Is there a gap in a qubit chain with the move 1010 ↔ 1100?

Each site of an infinite chain has the states |0⟩, |1⟩, and H = Σhᵢ, where hᵢ acts on 4 consecutive sites as P₁ + P₂, with orthogonal projectors on
P₁: 2|1010⟩ − |1100⟩
P₂: the span of |1000⟩, |1001⟩
Bound Δ, the infimum of the positive spectrum over all finite defects and domain walls between zero-energy states.

All bounds are rounded outwards (lower ones down, upper ones up). The percentage width comes from the printed bounds, as does the percentage after “at least”, which is rounded down.

The moves conserve the count N(1). Up to period 3, the repeating patterns on which no term acts are 0, 1 and 011.

Upper bounds. H maps a finite defect in such patterns only to other shapes and positions of it, and any positive level among these is at least Δ. A search of thousands of defects for low levels gave these examples:
- …111 0001 000… and …111 01001 000… form a closed class, which stays in place. On it 5H = [[11,−2], [−2,14]]. Here the lowest level is 2.
- …000 1 000… cannot move. On it H = 1.
- …111 00 111… and …111 010 111… form a closed class, which stays in place. On it 5H = [[6,−2], [−2,4]]. Here the lowest level is (5 − √5)/5 ≤ 0.552787.

On 5 sites, h₁+h₂ splits the strings on which it acts into connected classes:
01000 (and 5 more with this spectrum): 1
01010 01100 (and 1 more with this spectrum): [[4,−2], [−2,1]]/5, eigenvalues 0, 1
10100 11000 (and 1 more with this spectrum): [[4,−2], [−2,6]]/5, characteristic polynomial 5x² − 10x + 4, eigenvalues (5 − √5)/5, (5 + √5)/5

On 7 sites, h₁+h₂+h₃+h₄ has these classes:
0001000 (and 25 more with this spectrum): 1
0001010 0001100 (and 4 more with this spectrum): [[4,−2], [−2,1]]/5, eigenvalues 0, 1
0010100 0011000 (and 9 more with this spectrum): [[4,−2], [−2,6]]/5, characteristic polynomial 5x² − 10x + 4, eigenvalues (5 − √5)/5, (5 + √5)/5
0101000 0110000 (and 8 more with this spectrum): [[9,−2], [−2,6]]/5, eigenvalues 1, 2
0101010 0101100 0110010 (and 1 more with this spectrum): [[8,−2,−2], [−2,1,0], [−2,0,6]]/5, characteristic polynomial (x − 1)(25x² − 50x + 4), eigenvalues (5 − √21)/5, 1, (5 + √21)/5
1001000 (and 1 more with this spectrum): 2
1010100 1011000 1100100 (and 1 more with this spectrum): [[8,−2,−2], [−2,6,0], [−2,0,6]]/5, eigenvalues 4/5, 6/5, 2

A short certificate, checked exactly, is M = 0.4{h₁,h₂} + 0.28{h₂,h₃} + 0.32{h₃,h₄} + {h₁,h₃} + {h₁,h₄} + ΣᵢΣ_P aᵢ(P) Pᵢ ≥ 0, where h = ΣP:
projector | a₁, a₂, a₃, a₄ | 1 − Σa
P₁ | 0.19, 0.13, 0.15, 0.01 | 0.52
P₂ | 0.01, 0.2, 0.13, 0.14 | 0.52
The anticommutators have total weight 1 at each distance up to 3, as in H², and farther terms commute and have products ≥ 0. So the translates of M add up to at most H² − 0.52H, and Δ ≥ 0.52. On the tightest classes of connected states on which a term acts, M is
0001000 (and 1 more with this spectrum): 7/50
0001010 0001100 (and 4 more with this spectrum): [[4,−2], [−2,1]]/500, eigenvalues 0, 1/100
0010000 (and 3 more with this spectrum): 13/100
0010100 0011000 (and 5 more with this spectrum): [[60,−94], [−94,149]]/500, characteristic polynomial 62500x² − 26125x + 26, eigenvalues 0.000998, 0.417
0101000 0110000 (and 3 more with this spectrum): [[61,−41], [−41,67]]/250, characteristic polynomial 31250x² − 16000x + 1203, eigenvalues 0.0916, 0.420
0101010 0101100 0110010 (and 1 more with this spectrum): [[56,−2,−82], [−2,1,0], [−82,0,134]]/500, eigenvalues 0.000533, 0.00985, 0.372
0101011 0110011 (and 1 more with this spectrum): [[26,−41], [−41,67]]/250, characteristic polynomial 62500x² − 23250x + 61, eigenvalues (93 − 41√5)/500, (93 + 41√5)/500
1000000 (and 11 more with this spectrum): 1/100
1001010 1001100: [[809,−402], [−402,206]]/500, eigenvalues 1/100, 101/50
1010100 1011000 1100100 (and 1 more with this spectrum): [[776,−254,−278], [−254,149,80], [−278,80,199]]/500, eigenvalues 0.104, 0.196, 1.95
1010110 1100110 (and 1 more with this spectrum): [[76,−118], [−118,199]]/500, characteristic polynomial 2500x² − 1375x + 12, eigenvalues 0.00887, 0.541

Lower bounds. Let εₘ be the least nonzero level of m consecutive terms with open ends. Terms more than 3 apart commute, so their products are ≥ 0, and ‖h‖ ≤ 1. Squaring the block and adding its translates, as Knabe did, then gives Δ ≥ (mεₘ − 3²)/(m − 3), which no length below makes positive. More flexibly, a semidefinite program makes Σᵢⱼhᵢhⱼ/(m − |i − j|) − γΣhᵢ/m + Y⊗1 − 1⊗Y ≥ 0 on the block, where Y acts on the excited states of m − 1 terms, within each class of strings that they connect. Over all translates Y cancels and only distant products are missing, so H² ≥ γH and Δ ≥ γ.
m | largest matrix | εₘ ≥ | in the class of | unknowns in Y | γ | seconds
4 | 3 | 0.0834 | 0101010 | 44 | 0.552786 | 0.2
5 | 5 | 0.0834 | 00101010 | – | not run | 0.02
6 | 5 | 0.0834 | 000101010 | – | not run | 0.03
7 | 8 | 0.0834 | 0000101010 | – | not run | 0.06
8 | 8 | 0.0834 | 00000101010 | – | not run | 0.1
9 | 13 | 0.0834 | 000000101010 | – | not run | 0.2

What mattered at m = 4. Each version of that inequality is limited by a worst block state (uncertified), whose products at distance 0, 1, … add up to about the best γ, in units of its energy. With Y = 0 it has ≈0, 50, 6, 44% of its energy on successive terms (averaged over degenerate states), whereas Y forces equal shares.
version | % of its energy in the leading parts of h | products by distance | γ
Y = 0 | P₁: 94, P₂: 6 | 1.000, −0.208, −1.499, ≈0 | none
full | P₁: 50, P₂: 50 | 1.000, −0.447, ≈0, ≈0 | 0.552786

So 0.552786 ≤ Δ ≤ 0.552787, a width of under 0.001% of the upper bound. The level ε₉ ≤ 0.0835, with ≈0, ≈0, ≈0, ≈0, ≈0, ≈0, 50, 12, 38% of its energy on successive terms (averaged over its degenerate states), lies at least 84% below Δ: the ends put it inside the bulk gap.